Density-matrix bounds for CH₃NH⁻ as the C–N bond stretches, (8e, 8o)

The model geometry is Cs, with these bond lengths in Å: C–N 1.40; C–H1 1.12; C–H2, C–H3 1.16; N–H4 1.03. Angles: H1–C–N 110°, H2–C–N 120°, H4–N–C 106°. Dihedrals: H2–C–N–H4 62°, H1–C–N–H4 180°. From there C–N is set to r = 1.2, 1.4, 1.7, 2, 2.4, 2.8 and 3.5 Å, the pieces moving rigidly. At each point H is the Coulomb Hamiltonian of 8 electrons in the 8 natural orbitals of a ¹A′ CASSCF/def2-SVP solution, with 5 inner orbitals (4 a′, 1 a″) kept full. This finite model is defined by its integrals in double precision, and its lower bounds say nothing about the continuum.

Orbitals at 1.4 Å (Cs labels; main atomic weights):
1 (a′): σ(C–N); C 2s 41%, N 2p 38%
2 (a′): σ(C–N, C–H); C 2p 42%, H2/H3 1s 22%, N 2p 14%
3 (a′): σ(C–H1); C 2p 50%, H1 1s 29%
4 (a″): σ(C–H2, C–H3); H2/H3 1s 52%, C 2p 47%
5 (a′): σ*(C–H2, C–H3); H2/H3 1s 44%, C 2s 25%
6 (a″): σ*(C–H2, C–H3); C 2p 41%, H2/H3 1s 40%, non-valence 15%
7 (a′): σ*(C–H1); H1 1s 46%, C 2p 28%
8 (a′): σ*(C–N); C 2p 35%, N 2p 32%, non-valence 10%

E(r) is H's lowest singlet eigenvalue, in millihartree (mEh) from −94.447 hartree. The correlation energy will mean its depth below the restricted Hartree–Fock solution of H that is reached from Φ, the closed-shell determinant of these orbitals with most weight in that state. How do the lower bounds hold up along this path, and do MP2 or coupled cluster fall below them?

Energy bounds are rounded outwards (lower ones down, upper ones up), and MP2, CCSD and CCSD(T) energies towards E. The bounds' gaps, and the percentages that follow, come from the printed numbers.

⟨H⟩ is linear in the one- and two-electron density matrices (the moments), so its minimum under conditions that every state obeys is a lower bound, here certified in interval arithmetic. The minimizing moments are called the optimum. With annihilators a, occupations n = a†a and their total N, ⟨B†B⟩ ≥ 0 for any linear combination B of monomials aa (D), a†a† (Q) or a†a (G). For aaa (T1) or a†aa (T2), the three-electron terms cancel in ⟨B†B + BB†⟩ ≥ 0. The moments are spin-invariant, and obey the sum rules ⟨X(N − 8)⟩ = ⟨XS_z⟩ = 0 for X = 1 or a†a.

Full CI gives the trial state Ψ (¹A′), which is numerically exact, so the gaps below are the lower bounds' own slack.
r | natural occupations | weight of Φ | correlation energy | E ≤
1.2 Å | 1.99 1.98 1.98 1.98 0.02 0.02 0.02 0.01 | 0.96 | 75.8 | −32.921
1.4 Å | 1.98 1.98 1.97 1.97 0.03 0.02 0.02 0.02 | 0.96 | 85.2 | −85.710
1.7 Å | 1.98 1.97 1.97 1.96 0.04 0.03 0.03 0.02 | 0.94 | 98.5 | −64.038
2 Å | 1.98 1.97 1.97 1.91 0.09 0.03 0.03 0.02 | 0.92 | 110 | −25.726
2.4 Å | 1.98 1.97 1.97 1.84 0.16 0.03 0.03 0.02 | 0.89 | 121 | 15.183
2.8 Å | 1.98 1.97 1.97 1.75 0.25 0.03 0.03 0.02 | 0.84 | 132 | 43.173
3.5 Å | 1.98 1.97 1.97 1.39 0.61 0.03 0.03 0.02 | 0.67 | 170 | 67.848

Lower bounds, with each gap as a share of the correlation energy:
r | DQ | DQG | DQG+T1 | DQG+T1+T2
1.2 Å | −375 (451%) | −40.98 (11%) | −34.827 (2.5%) | −33.089 (0.22%)
1.4 Å | −488 (472%) | −96.27 (12%) | −88.14 (2.9%) | −85.944 (0.27%)
1.7 Å | −532 (475%) | −77.29 (13%) | −67.29 (3.3%) | −64.382 (0.35%)
2 Å | −524 (453%) | −40.53 (13%) | −29.64 (3.6%) | −26.146 (0.38%)
2.4 Å | −496 (422%) | −0.68 (13%) | 10.81 (3.6%) | 14.725 (0.38%)
2.8 Å | −482 (398%) | 26.65 (13%) | 38.66 (3.4%) | 42.697 (0.36%)
3.5 Å | −471 (317%) | 50.62 (10%) | 63.41 (2.6%) | 67.396 (0.27%)
mean seconds | 0.2 | 0.3 | 0.7 | 5.0

Next is the DQG optimum, uncertified. An eigenvalue is the least value of a condition's mean square over B with coefficients of norm 1 (– if above −10⁻⁵).
r | DQG gap | largest difference from Ψ's occupations | T1 eigenvalue | T2 eigenvalue | gap closed by T1
1.2 Å | 8.059 | 0.0033 | −0.0052 | −0.0078 | 76%
1.4 Å | 10.56 | 0.0051 | −0.0078 | −0.013 | 77%
1.7 Å | 13.252 | 0.0073 | −0.010 | −0.017 | 75%
2 Å | 14.804 | 0.0076 | −0.011 | −0.017 | 74%
2.4 Å | 15.863 | 0.0079 | −0.012 | −0.018 | 72%
2.8 Å | 16.523 | 0.0080 | −0.012 | −0.018 | 73%
3.5 Å | 17.228 | 0.0083 | −0.012 | −0.019 | 74%

At 1.4 Å, Ψ has the leading weights |22220000⟩ 0.957, |22111100⟩ 0.0045, |22200200⟩ 0.0042 (digits are occupations of that point's natural orbitals, in order). The DQG optimum violates T1, for example on orbitals 4 [σ(C–H2, C–H3)] and 5, 6 [σ*(C–H2, C–H3)]. Take B₁ = a₆↑a₅↓a₅↑ and B₂ = a₆↑a₄↓a₄↑ (braces are anticommutators).
rounded mean of | Ψ | DQG
{B₁†, B₁} = n₅↑n₅↓n₆↑ + (1−n₅↑)(1−n₅↓)(1−n₆↑) = 1 − n₅↑ − n₅↓ − n₆↑ + n₅↑n₅↓ + n₅↑n₆↑ + n₅↓n₆↑ | 0.9741 | 0.9789
{B₂†, B₂} = n₄↑n₄↓n₆↑ + (1−n₄↑)(1−n₄↓)(1−n₆↑) | 0.0025 | 0.0006
{B₁†, B₂} = [n₆↑ + (1−n₆↑)]a†₅↑a†₅↓a₄↓a₄↑ = a†₅↑a†₅↓a₄↓a₄↑ | −0.0393 | −0.0454
In the last column the cross term's size exceeds the Cauchy–Schwarz limit √(0.9789×0.0006) = 0.0242. For B = B₁ + 15B₂, ⟨B†B + BB†⟩ = 0.9789 + 225×0.0006 − 30×0.0454 = −0.2481, against 0.3576 in Ψ. Alone, this 2×2 block gives E ≥ −96.23, closing 0.4% of the gap.

That optimum also violates T2, for example on orbitals 4 [σ(C–H2, C–H3)] and 5, 6 [σ*(C–H2, C–H3)]. Take B₁ = a†₄↓a₆↑a₅↑ and B₂ = a†₅↓a₆↑a₄↑.
rounded mean of | Ψ | DQG
{B₁†, B₁} = (1−n₄↓)n₅↑n₆↑ + n₄↓(1−n₅↑)(1−n₆↑) = n₄↓ − n₄↓n₅↑ − n₄↓n₆↑ + n₅↑n₆↑ | 0.9743 | 0.9786
{B₂†, B₂} = n₄↑(1−n₅↓)n₆↑ + (1−n₄↑)n₅↓(1−n₆↑) | 0.0026 | 0.0012
{B₁†, B₂} = −[n₆↑ + (1−n₆↑)]a†₅↑a†₅↓a₄↓a₄↑ = −a†₅↑a†₅↓a₄↓a₄↑ | 0.0393 | 0.0454
In the last column the cross term's size exceeds the Cauchy–Schwarz limit √(0.9786×0.0012) = 0.0343. For B = B₁ − 16B₂, ⟨B†B + BB†⟩ = 0.9786 + 256×0.0012 − 32×0.0454 = −0.1670, against 0.3823 in Ψ. Alone, this 2×2 block gives E ≥ −96.25, closing 0.2% of the gap.

At 3.5 Å, where the DQG gap is largest in mEh, Ψ has the leading weights |22220000⟩ 0.668, |22202000⟩ 0.291, |22020200⟩ 0.0040. The DQG optimum violates T1, for example on orbitals 1 [σ(C–H)], 6 [σ*(C–H2, C–H3)] and 8 [σ*(C–H)]. For B = a₈↑a₆↓a₁↑, {B†, B} = n₁↑n₆↓n₈↑ + (1−n₁↑)(1−n₆↓)(1−n₈↑) = 1 − n₁↑ − n₆↓ − n₈↑ + n₁↑n₆↓ + n₁↑n₈↑ + n₆↓n₈↑ has the mean 0.0035 in Ψ, but −0.0019 in that optimum. Alone, this inequality gives E ≥ 50.68, closing 0.3% of the gap.

That optimum also violates T2, for example on orbitals 1 [σ(C–H)], 2 [σ(C–H1)] and 3 [σ(C–H2, C–H3)]. For B = a†₁↓a₃↑a₂↑, {B†, B} = (1−n₁↓)n₂↑n₃↑ + n₁↓(1−n₂↑)(1−n₃↑) = n₁↓ − n₁↓n₂↑ − n₁↓n₃↑ + n₂↑n₃↑ has the mean 0.004 in Ψ, but −0.002 in that optimum. Alone, this inequality gives E ≥ 50.65, closing 0.2% of the gap.

MP2, CCSD (iterated from the CISD amplitudes) and CCSD(T) are floating-point values for the same H, on the restricted Hartree–Fock solution that Φ relaxes to. A value below a lower bound is marked with the first rung that shows it. A ? means that the printed bounds do not decide. Unmarked values lie above E.
r | HOMO–LUMO gap (hartree) | MP2 | CCSD | CCSD(T)
1.2 Å | 1.07 | −18.4 | −32.48 | −32.785
1.4 Å | 1.07 | −68.6 | −85.16 | −85.534
1.7 Å | 0.91 | −43.0 | −63.27 | −63.77
2 Å | 0.67 | −0.6 | −24.73 | −25.33
2.4 Å | 0.50 | 45.4 | 16.62 | 15.64
2.8 Å | 0.39 | 79.8 | 45.4 | 43.161 ?
3.5 Å | 0.24 | 131.4 | 72.1 | 53.2 < DQG+T1
CCSD(T) is below this H's exact energy at 3.5 Å, by at least 67.396 − 53.2 = 14.196 mEh (8.4% of the correlation energy).

One point's lower bound and another's upper bound enclose E(3.5 Å) − E(1.4 Å), which the trial energies put at 153.558.
conditions | at least | at most | width over that
DQG | 50.62 − (−85.710) = 136.33 | 67.848 − (−96.27) = 164.118 | 18%
DQG+T1 | 63.41 − (−85.710) = 149.12 | 67.848 − (−88.14) = 155.988 | 4.5%
DQG+T1+T2 | 67.396 − (−85.710) = 153.106 | 67.848 − (−85.944) = 153.792 | 0.45%
DQG proves that 1.4 Å is the lowest of these points in this orbital space, whereas DQ cannot rule out 1.2 Å, 1.7 Å, 2 Å, 2.4 Å, 2.8 Å or 3.5 Å.